Two coupled potential curves

(a) A particle on the line with two internal states has H = −d²/dx² + [[V₁, C], [C, V₂]] (ħ²/2m = 1), with V₁ = x² + x, V₂ = x² − x + 1 and C = 3. Enclose its lowest energy E₀.
(b) As in (a), with V₂ = x² − 2x + 1.
(c) As in (a), with V₂ = x² − 6x + 1.

Bounds are rounded outwards (lower ones down, upper ones up). Gaps and percentages come from the rounded numbers as printed.

(a) Each channel obeys −d²/dx² ≥ W′ − W² with a W of its own. So with Uᵢ = Vᵢ + Wᵢ′ − Wᵢ², H ≥ E if U₁ > E and (U₁ − E)(U₂ − E) ≥ C² everywhere.

The uncoupled oscillators' W₁ = x + 1/2 and W₂ = x − 1/2 give the constants 3/4 and 7/4, so E₀ ≥ 5/4 − √((1/2)² + 9) = 5/4 − √37/2 > −1.7914.

Take W₁ = W₂ = 11x/12 + 1/12, and E = −33/20. Then
  U₁ − E = 23x²/144 + 61x/72 + 1843/720 = (23/144)(x + 61/23)² + 991/690
  U₂ − E = 23x²/144 − 83x/72 + 2563/720
  (U₁ − E)(U₂ − E) − C² = 529x⁴/20736 − 253x³/5184 + 13x²/17280 + 1687x/25920 + 58009/518400 = (529/20736)(x² − 22x/23 − 4/5)² + (7/384)(x + 5/7)² + 773/8960
so E₀ ≥ −33/20 = −1.65.

Upper bound. Put exp(−a(x − bᵢ)²/2) in channel i, with overlap exp(−a(b₁ − b₂)²/4). For a = 1, b₁ = −1/5 and b₂ = 3/50, the channels' energies are 1/2 + 1/2 − 4/25 = 21/25 and 1/2 + 1/2 + 2359/2500 = 4859/2500, and their coupling is 3e^(−169/10000). So E₀ ≤ 6959/5000 − √((2759/5000)² + 9e^(−169/5000)) < −1.6090.

So −1.6500 ≤ E₀ ≤ −1.6090, a gap of 4.4% of the height above the lower adiabatic curve's minimum (0.939). Numerically (uncertified) E₀ ≈ −1.61027. On the same scale the lower bounds −1.7914 and −1.6500 miss it by 19% and 4.2%, and the upper by 0.14%.

(b) The uncoupled oscillators' W₁ = x + 1/2 and W₂ = x − 1 give the constants 3/4 and 1, so E₀ ≥ 7/8 − √((1/8)² + 9) = 7/8 − √577/8 > −2.12761.

Take W₁ = 9x/10 and W₂ = 9x/10 − 2/5, and E = −87/50. Then
  U₁ − E = 19x²/100 + x + 66/25 = (19/100)(x + 50/19)² + 629/475
  U₂ − E = 19x²/100 − 32x/25 + 87/25
  (U₁ − E)(U₂ − E) − C² = 361x⁴/10000 − 133x³/2500 − 293x²/2500 + 63x/625 + 117/625 = (361/10000)(x² − 14x/19 − 2)² + (19/2500)(x − 7/19)² + 496/11875
so E₀ ≥ −87/50 = −1.74.

For a = 9/10, b₁ = 1/125 and b₂ = 2/5, the channels' energies are 9/20 + 5/9 + 126/15625 = 570161/562500 and 9/20 + 5/9 + 9/25 = 1229/900, and their coupling is 3e^(−21609/625000). So E₀ ≤ 669143/562500 − √((5499/31250)² + 9e^(−21609/312500)) < −1.71379.

So −1.74000 ≤ E₀ ≤ −1.71379, a gap of 3.1% of the height above the lower adiabatic curve's minimum (0.852). Numerically (uncertified) E₀ ≈ −1.714605. On the same scale the lower bounds −2.12761 and −1.74000 miss it by 48% and 3.0%, and the upper by 0.096%.

(c) The uncoupled oscillators' W₁ = x + 1/2 and W₂ = x − 3 give the constants 3/4 and −7, so E₀ ≥ −25/8 − √((31/8)² + 9) = −25/8 − √1537/8 > −8.026.

Take W₁ = W₂ = 3x/5 − 9/5, and E = −79/10. Then
  U₁ − E = 16x²/25 + 79x/25 + 263/50 = (16/25)(x + 79/32)² + 87/64
  U₂ − E = 16x²/25 − 96x/25 + 313/50
  (U₁ − E)(U₂ − E) − C² = 256x⁴/625 − 272x³/625 − 2976x²/625 − 521x/1250 + 59819/2500 = (256/625)(x² − 17x/32 − 53/8)² + (11/20)(x − 3)² + 1
so E₀ ≥ −79/10 = −7.9.

For a = 1, b₁ = 5/2 and b₂ = 3, the channels' energies are 1/2 + 1/2 + 35/4 = 39/4 and 1/2 + 1/2 − 8 = −7, and their coupling is 3e^(−1/16). So E₀ ≤ 11/8 − √((67/8)² + 9e^(−1/8)) < −7.461.

So −7.900 ≤ E₀ ≤ −7.461, a gap of 45% of the height above the lower adiabatic curve's minimum (0.972). Numerically (uncertified) E₀ ≈ −7.4745. On the same scale the lower bounds −8.026 and −7.900 miss it by 57% and 44%, and the upper by 1.4%.